Three lower bounds compared for a quadratic-plus-quartic potential in two dimensions

(a) A particle in two dimensions has H = −∇² + V with V = r⁴ − 4r² (ħ²/2m = 1). E₀ is its lowest energy. Bound E₀ by a solvable potential, by a factorization and by Temple's inequality.
(b) As in (a), with V = 2r⁴ − 4r².

Bounds are rounded outwards (lower ones down, upper ones up), and energy variances are rounded up. Gaps, percentages and ratios of misses come from the rounded numbers as printed.

(a) The ground state has no node, so work among radial states. Here ∇²ψ = ψ″ + ψ′/r, with weight r.

The harmonic potential V₀ = r²/4 has levels eₙ = (1/2)(4n + 2). Since
  V − V₀ + 289/64 = r⁴ − 17r²/4 + 289/64 = (r² − 17/8)² ≥ 0
min–max gives E₀ ≥ 1 − 289/64 = −225/64.

For real W(r), integrating ‖ψ′ + Wψ‖² by parts gives H = A†A + U, with A = d/dr + W and U = V + div W − W², where div W = W′ + W/r (it is enough to treat ψ that vanish near r = 0). As A†A ≥ 0, E₀ ≥ inf U, and a number lies under U if the difference can be written with no negative term. With W = br² + ar, U = (1 − b²)r⁴ − 2abr³ − (a² + 4)r² + 3br + 2a, and inf U is largest near a = −0.885 and b = 1.00. For W = r² − r,
  div W = 3r − 2 and W² = r⁴ − 2r³ + r²
  U = 2r³ − 5r² + 3r − 2
  U + 11/5 = 2r³ − 5r² + 3r + 1/5 = 2r(r − 13/10)² + (1/5)(r − 1)² + r/50 ≥ 0
so E₀ ≥ −11/5 = −2.2.

Let E₁ be the next level in this sector. The harmonic potential V₀ = r² has levels eₙ = 4n + 2. Since
  V − V₀ + 25/4 = r⁴ − 5r² + 25/4 = (r² − 5/2)² ≥ 0
min–max gives E₁ ≥ 6 − 25/4 = −1/4. If E₁ ≥ ρ, then (H − E₀)(H − ρ) ≥ 0, so a state of mean energy η < ρ and variance σ² gives Temple's bounds η − σ²/(ρ − η) ≤ E₀ ≤ η.

For ψ = (1 + r²)φ with φ = e^(−3r²/4), (H + 2)ψ = (r⁶ − 21r⁴/4 + 19r²/4 + 1)φ. Averaging over the normalized φ², ⟨rⁿ⁺²⟩/⟨rⁿ⟩ = (n + 2)/3, so ⟨r²⟩ = 2/3, ⟨r⁴⟩ = 8/9, ⟨r⁶⟩ = 16/9, ⟨r⁸⟩ = 128/27, ⟨r¹⁰⟩ = 1280/81 and ⟨r¹²⟩ = 5120/81. Then
  ‖ψ‖² = ⟨r⁴ + 2r² + 1⟩ = 8/9 + 4/3 + 1 = 29/9
  (ψ, (H + 2)ψ) = ⟨r⁸ − 17r⁶/4 − r⁴/2 + 23r²/4 + 1⟩ = 128/27 − 68/9 − 4/9 + 23/6 + 1 = 85/54
  ‖(H + 2)ψ‖² = ⟨r¹² − 21r¹⁰/2 + 593r⁸/16 − 383r⁶/8 + 193r⁴/16 + 19r²/2 + 1⟩ = 5120/81 − 4480/27 + 4744/27 − 766/9 + 193/18 + 19/3 + 1 = 961/162
so η = −2 + (85/54)/(29/9) = −263/174 and σ² = (961/162)/(29/9) − (85/174)² < 1.61. Thus E₀ ≥ −263/174 − 1.61/(−1/4 + 263/174) > −2.79.

So −2.20 ≤ E₀ ≤ −1.51, a gap of 30% of the zero-point energy (2.33). Numerically (uncertified) E₀ ≈ −1.675. On the same scale the lower bounds −3.52, −2.20 and −2.79 miss it by 79%, 23% and 48%, and the upper by 7.1%. Here the factorization comes 1.115/0.525 ≈ 2.1 times closer than Temple's inequality.

(b) The harmonic potential V₀ = r² has levels eₙ = 4n + 2. Since
  V − V₀ + 25/8 = 2r⁴ − 5r² + 25/8 = 2(r² − 5/4)² ≥ 0
min–max gives E₀ ≥ 2 − 25/8 = −9/8.

With W = kr² + br + a, U = (2 − k²)r⁴ − 2bkr³ − (2ak + b² + 4)r² + (3k − 2ab)r + 2b − a² + a/r, and inf U is largest near a = 0.161, b = −0.607 and k = 1.41. For W = 7r²/5 − 3r/5 + 1/6,
  div W = 21r/5 − 6/5 + 1/(6r) and W² = 49r⁴/25 − 42r³/25 + 62r²/75 − r/5 + 1/36
  U = r⁴/25 + 42r³/25 − 362r²/75 + 22r/5 − 221/180 + 1/(6r)
  r(U − 1/5) = r⁵/25 + 42r⁴/25 − 362r³/75 + 22r²/5 − 257r/180 + 1/6 = (r − 9/8)²[(r − 1/3)²(r/25 + 239/300) + (r − 1/5)² + 51r/1600 + 77/24300] + 11567r²/777600 + 547r/552960 ≥ 0
so E₀ ≥ 1/5 = 0.2.

The harmonic potential V₀ = 4r² has levels eₙ = 2(4n + 2). Since
  V − V₀ + 8 = 2r⁴ − 8r² + 8 = 2(r² − 2)² ≥ 0
min–max gives E₁ ≥ 12 − 8 = 4.

For ψ = (1 + 5r²/4)φ with φ = e^(−5r²/4), Hψ = (5r⁶/2 − 173r⁴/16 + 17r²/2)φ. Averaging over the normalized φ², ⟨rⁿ⁺²⟩/⟨rⁿ⟩ = (n + 2)/5, so ⟨r²⟩ = 2/5, ⟨r⁴⟩ = 8/25, ⟨r⁶⟩ = 48/125, ⟨r⁸⟩ = 384/625, ⟨r¹⁰⟩ = 768/625 and ⟨r¹²⟩ = 9216/3125. Then
  ‖ψ‖² = ⟨25r⁴/16 + 5r²/2 + 1⟩ = 1/2 + 1 + 1 = 5/2
  (ψ, Hψ) = ⟨25r⁸/8 − 705r⁶/64 − 3r⁴/16 + 17r²/2⟩ = 48/25 − 423/100 − 3/50 + 17/5 = 103/100
  ‖Hψ‖² = ⟨25r¹²/4 − 865r¹⁰/16 + 40809r⁸/256 − 2941r⁶/16 + 289r⁴/4⟩ = 2304/125 − 8304/125 + 122427/1250 − 8823/125 + 578/25 = 3097/1250
so η = (103/100)/(5/2) = 103/250 and σ² = (3097/1250)/(5/2) − (103/250)² < 0.822. Thus E₀ ≥ 103/250 − 0.822/(4 − 103/250) = 6836/37375 > 0.182.

So 0.200 ≤ E₀ ≤ 0.412, a gap of 9.1% of the zero-point energy (2.33). Numerically (uncertified) E₀ ≈ 0.3303. On the same scale the lower bounds −1.125, 0.200 and 0.182 miss it by 62%, 5.6% and 6.4%, and the upper by 3.5%. Here the factorization comes 0.1483/0.1303 ≈ 1.1 times closer than Temple's inequality.